H at 2.5 bohr from a hard wall, in a magnetic field of 1: bounding the mean radius from both sides by a moment bootstrap

An electron moves at distance r from a nucleus of charge 1 fixed at the origin. A magnetic field of strength 1 is parallel to z. In the symmetric gauge, and with spin left out, it adds 1²/8 times the squared distance from the axis. A hard wall confines it to z ≥ −2.5. E is the lowest level with angular momentum 0 about the z axis. In atomic units
  H = −∇²/2 + V, with V = (r² − z²)/8 − 1/r.
Take it as known from a trial state that E ≤ −0.319286. The trial state's other means are not bounds, however. The task is to bound the mean radius in the exact state, without a basis set.

The configurations are |z| ≤ r with z ≥ −2.5. The lowest state is unique and has no nodes, so it is a function of r and z. With Δ = ∇²,
  |∇r|² = 1, |∇z|² = 1, ∇r·∇z = z/r, Δr = 2/r, Δz = 0.
The quantity to bound is the mean of O = r. In the trial state, which comes from a large variational calculation, this mean is about 1.16 (computed).

Let ψ be the lowest state, ⟨X⟩ the mean of X with weight |ψ|², and g = ∇ ln ψ. For any function f, ⟨f(H − E)⟩ = 0, which after integrating by parts reads
  ⟨f|g|²/2 + f(V − E) − Δf/4⟩ = 0.
For any vector field Y, integrating by parts gives
  ⟨Y·g + div Y/2⟩ = 0,
where div(h∇v) = ∇h·∇v + hΔv. Here Y and ∇f must stay bounded near the charges, have no jumps, and grow at most like a power, so that no boundary term is left. The bootstrap keeps a few of these identities, forgets that they come from a wave function, and allows any probability distribution of the configuration and of g that satisfies them. The bound is the most extreme mean of any allowed distribution. An identity that this distribution already satisfies can't improve it alone. One that it violates may not either, if other distributions tie with it. To prove a bound, add the identities with multipliers, so that f and Y become sums. Completing the square in g gives
  ⟨f(V − E) − Δf/4 + div Y/2 − |Y|²/(2f)⟩ ≤ 0, provided that f ≥ 0.
As f ≥ 0, this stays true with E raised to −0.319286. Call the function in these brackets U. Then if O + U ≥ C everywhere, ⟨O⟩ ≥ C, and if O − U ≤ C everywhere, ⟨O⟩ ≤ C. “Proved” means that this was verified rigorously for all configurations by Bernstein subdivision. Proved bounds are rounded outwards. Limits are for ε → 0⁺, and a vanishing probability can still add to a mean that is large there. The distributions are rounded, so they meet even the kept identities only to within about 3% of their terms.

Each round scans a list of 26 simple identities for single additions, taking each f with its matching Y. It also looks for groups, by adding all the identities up to some degree and, if they gain, dropping the least useful in turn. It sets aside additions that gain too little, are numerically doubtful, or would bring more than 6 new identities or 14 in all. Of the rest it keeps the one with the largest estimate of ln(old gap/new gap)/(n + 1), even if another has a better bound. Here n is the number of identities added, and the gap is to the trial state's mean of O. Any other additions shown are picked afterwards, and only if their bounds are worse and don't nearly tie. The tests on the distributions also come afterwards, and play no part in the choice.

First the lower bound. Start with (1) and (2):
  (1) f = 1: ⟨|g|²⟩/2 + ⟨r² − z²⟩/8 − ⟨1/r⟩ − E = 0.
  (2) Y = ∇r: ⟨∇r·g⟩ + ⟨1/r⟩ = 0.
With f = 0.6 and Y = ∇r, ⟨O⟩ ≥ 0.62 is proved.

Round 1. Some of the candidate identities:
  (3) Y = z∇z: ⟨z∇z·g⟩ + 1/2 = 0.
  (4) f = r: ⟨r|g|²⟩/2 − ⟨1/r⟩/2 − 1 + ⟨r(r² − z²)⟩/8 − E⟨r⟩ = 0.
  (5) Y = r∇r: ⟨r∇r·g⟩ + 3/2 = 0.
  (6) Y = r∇z: ⟨r∇z·g⟩ + ⟨z/r⟩/2 = 0.
  (7) Y = ∇z: ⟨∇z·g⟩ = 0.
  (8) f = z: ⟨z|g|²⟩/2 + ⟨z(r² − z²)⟩/8 − ⟨z/r⟩ − E⟨z⟩ = 0.
  (9) Y = z∇r: ⟨z∇r·g⟩ + 3⟨z/r⟩/2 = 0.
Adding identities to those kept so far would give (computed):
  (3), (4), (5) and (6): ⟨O⟩ ≥ 0.89
  (4) and (5): ⟨O⟩ ≥ 0.79
  (7): no gain (meaning under about 1% of what is left to gain)
  (8) and (9): no gain
Keep (3), (4), (5) and (6). Leaving one of them out would give, for example (computed):
  (3), (4) and (5) alone: ⟨O⟩ ≥ 0.85
  (3), (4) and (6) alone: ⟨O⟩ ≥ 0.64
With f = 1.3 + 0.18r and Y = (1.4 + r)∇r + (−0.1r − 0.29z)∇z, ⟨O⟩ ≥ 0.88 is proved.
The allowed distribution with the smallest ⟨O⟩ is about this one (computed), which no wave function has:
  probability 0.949 at r = 0.73, z = −0.09 (at 97° to +z), with g = −1.49∇r + 0.033∇z
  probability 0.043 at r = 2.6, z = −2.5 (at the wall, at 164° to +z), with g = −2.26∇r − 0.26∇z
  probability 0.008 at r = 0.05, z = 0.05 (along +z), with g = −1.11∇r + 0.015∇z
  probability 0.084ε at r = 1/ε, z = 1/ε (far away, along +z), with g = −5.56∇r + 2.17∇z

Round 2. Some of the candidate identities, tested on this distribution with E = −0.319286:
  (8) as above.
    Here the left side is 0.170 − 0.012 + 0.150 − 0.035 ≈ 0.273.
  (9) as above.
    Here the left side is 0.058 − 0.226 ≈ −0.168.
  (7) as above.
    Here the left side is 0.279.
  (10) f = r²: ⟨r²|g|²⟩/2 − 3/2 − ⟨r⟩ + ⟨r²(r² − z²)⟩/8 − E⟨r²⟩ = 0.
    Here the left side tends to +∞.
  (11) Y = r²∇r: ⟨r²∇r·g⟩ + 2⟨r⟩ = 0.
    Here the left side tends to −∞.
Adding identities to those kept so far would give (computed):
  (8) and (9): ⟨O⟩ ≥ 0.901
  (7): ⟨O⟩ ≥ 0.897
  (10) and (11): ⟨O⟩ ≥ 1.092
  (9): ⟨O⟩ ≥ 0.894
Keep (10) and (11). With f = 4 − 1.4r + 0.18r² and Y = (3.3 + 0.2r − 0.05r²)∇r − 0.3z∇z, ⟨O⟩ ≥ 1.089 is proved.
The allowed distribution with the smallest ⟨O⟩ is about this one (computed), which no wave function has:
  probability 0.327 at r = 0.75, z = 0 (at 90° to +z), with g = −1.12∇r
  probability 0.28 at r = 0.73, z = 0 (at 90° to +z), with g = −1.11∇r
  probability 0.14 at r = 1.4, z = 1.4 (along +z), with g = −1.46∇r + 0.18∇z
  probability 0.14 at r = 1.4, z = −1.4 (along −z), with g = −1.46∇r − 0.18∇z
  probability 0.07 at r = 2.25, z = 0 (at 90° to +z), with g = −1.99∇r
  probability 0.043 at r = 2.2, z = 0 (at 90° to +z), with g = −1.95∇r
  probability 0.19ε at r = ε, z = 0 (at the origin, at 90° to +z), with g = −0.825∇r

Round 3. Some of the candidate identities, tested on this distribution with E = −0.319286:
  (7) as above.
    Here the left side is 0.00.
  (12) Y = z²∇r: ⟨z²∇r·g⟩ + 2⟨z²/r⟩ = 0.
    Here the left side is −0.702 + 0.784 ≈ 0.082.
  (13) Y = rz²∇r: ⟨rz²∇r·g⟩ + 5⟨z²⟩/2 = 0.
    Here the left side is −0.98 + 1.37 ≈ 0.39.
  (14) f = r³: ⟨r³|g|²⟩/2 − 3⟨r⟩ − ⟨r²⟩ + ⟨r³(r² − z²)⟩/8 − E⟨r³⟩ = 0.
    Here the left side is 3.23 − 3.28 − 1.44 + 0.80 + 0.72 ≈ 0.03.
  (8) as above.
    Here the left side is 0 + 0 + 0 + 0 ≈ 0.00.
  (9) as above.
    Here the left side is 0 + 0 ≈ 0.00.
Adding identities to those kept so far would give (computed):
  (7): no gain
  (12), (13) and (14): ⟨O⟩ ≥ 1.115
  (8) and (9): no gain
  (9): no gain
Keep (12), (13) and (14). Leaving one of them out would give, for example (computed):
  (12) and (14) alone: ⟨O⟩ ≥ 1.098
  (13) and (14) alone: ⟨O⟩ ≥ 1.107
With f = 3.71 − 0.12r − 0.71r² + 0.14r³ and Y = (3.65 + 0.5r − 0.45r² − 0.11z² + 0.096rz²)∇r − 0.288z∇z, ⟨O⟩ ≥ 1.113 is proved.
One more round was tried, but did not end in a better proved bound.

Now the upper bound. Start with (1) and (2).
No bound is found with these alone, so the search first adds (4).
With f = 0.0004 + 3.14r and Y = 3∇r, ⟨O⟩ ≤ 3.16 is proved.
The allowed distribution with the largest ⟨O⟩ is about this one (computed), which no wave function has:
  probability 1 at r = 2.5, z = −2.5 (at the wall, along −z), with g = −0.382∇r
  probability 0.63ε at r = 1/ε, z = 1/ε (far away, along +z), with g = 0

Round 1. Some of the candidate identities, tested on this distribution with E = −0.319286:
  (15) f = z²: ⟨z²|g|²⟩/2 − 1/2 − ⟨z²/r⟩ + ⟨z²(r² − z²)⟩/8 − E⟨z²⟩ = 0.
    Here the left side tends to +∞.
  (5) as above.
    Here the left side is −0.96 + 1.50 ≈ 0.54.
  (6) as above.
    Here the left side is 0.955 − 0.500 ≈ 0.455.
  (12) as above.
    Here the left side is −2.39 + 6.26 ≈ 3.87.
  (7) as above.
    Here the left side is 0.382.
Adding identities to those kept so far would give (computed):
  (5): ⟨O⟩ ≤ 2.96
  (6): no gain
  (12) and (15): ⟨O⟩ ≤ 1.79
  (7): no gain
Keep (12) and (15). Leaving one of them out would give, for example (computed):
  (15) alone: ⟨O⟩ ≤ 2.93
With f = 1.8 + 0.3r + z² and Y = (2 + 0.7z²)∇r, ⟨O⟩ ≤ 1.82 is proved.
The allowed distribution with the largest ⟨O⟩ is about this one (computed), which no wave function has:
  probability 0.43 at r = 1.38, z = 0 (at 90° to +z), with g = −0.903∇r
  probability 0.29 at r = 2.79, z = 2.79 (along +z), with g = −0.715∇r
  probability 0.28 at r = 1.37, z = 0 (at 90° to +z), with g = −0.905∇r
  probability 0.25ε at r = ε, z = 0 (at the origin, at 90° to +z), with g = −1.11∇r

Round 2. Some of the candidate identities, tested on this distribution with E = −0.319286:
  (11) as above.
    Here the left side is −2.83 + 3.57 ≈ 0.74.
  (7) as above.
    Here the left side is −0.207.
  (8) as above.
    Here the left side is 0.207 + 0 − 0.290 + 0.258 ≈ 0.175.
  (9) as above.
    Here the left side is −0.579 + 0.435 ≈ −0.144.
  (6) as above.
    Here the left side is −0.579 + 0.145 ≈ −0.434.
Adding identities to those kept so far would give (computed):
  (11): ⟨O⟩ ≤ 1.55
  (7): no gain
  (8) and (9): no gain
  (6): no gain
Keep (11). With f = 0.25 + 0.8r + 0.94z² and Y = (0.7 + 0.4r² + 0.35z²)∇r, ⟨O⟩ ≤ 1.57 is proved.

Round 3. Some of the candidate identities:
  (16) Y = rz∇z: ⟨rz∇z·g⟩ + ⟨r⟩/2 + ⟨z²/r⟩/2 = 0.
Adding identities to those kept so far would give (computed):
  (6): no gain
  (16): ⟨O⟩ ≤ 1.37
  (7): no gain
  (5): ⟨O⟩ ≤ 1.55
Keep (16). With f = 0.35 + 1.06r + 0.08z² and Y = (1 + 0.53r² + 0.03z²)∇r − 0.5rz∇z, ⟨O⟩ ≤ 1.39 is proved.

Round 4. Adding identities to those kept so far would give (computed):
  (8) and (9): no gain
  (5): ⟨O⟩ ≤ 1.291
  (9): no gain
  (6): no gain
Keep (5). With f = 2.72 + 1.32r + 0.014z² and Y = (3.4 + 0.8r + 0.66r² + 0.07z²)∇r − 0.73rz∇z, ⟨O⟩ ≤ 1.298 is proved.

Together, 1.113 ≤ ⟨O⟩ ≤ 1.298.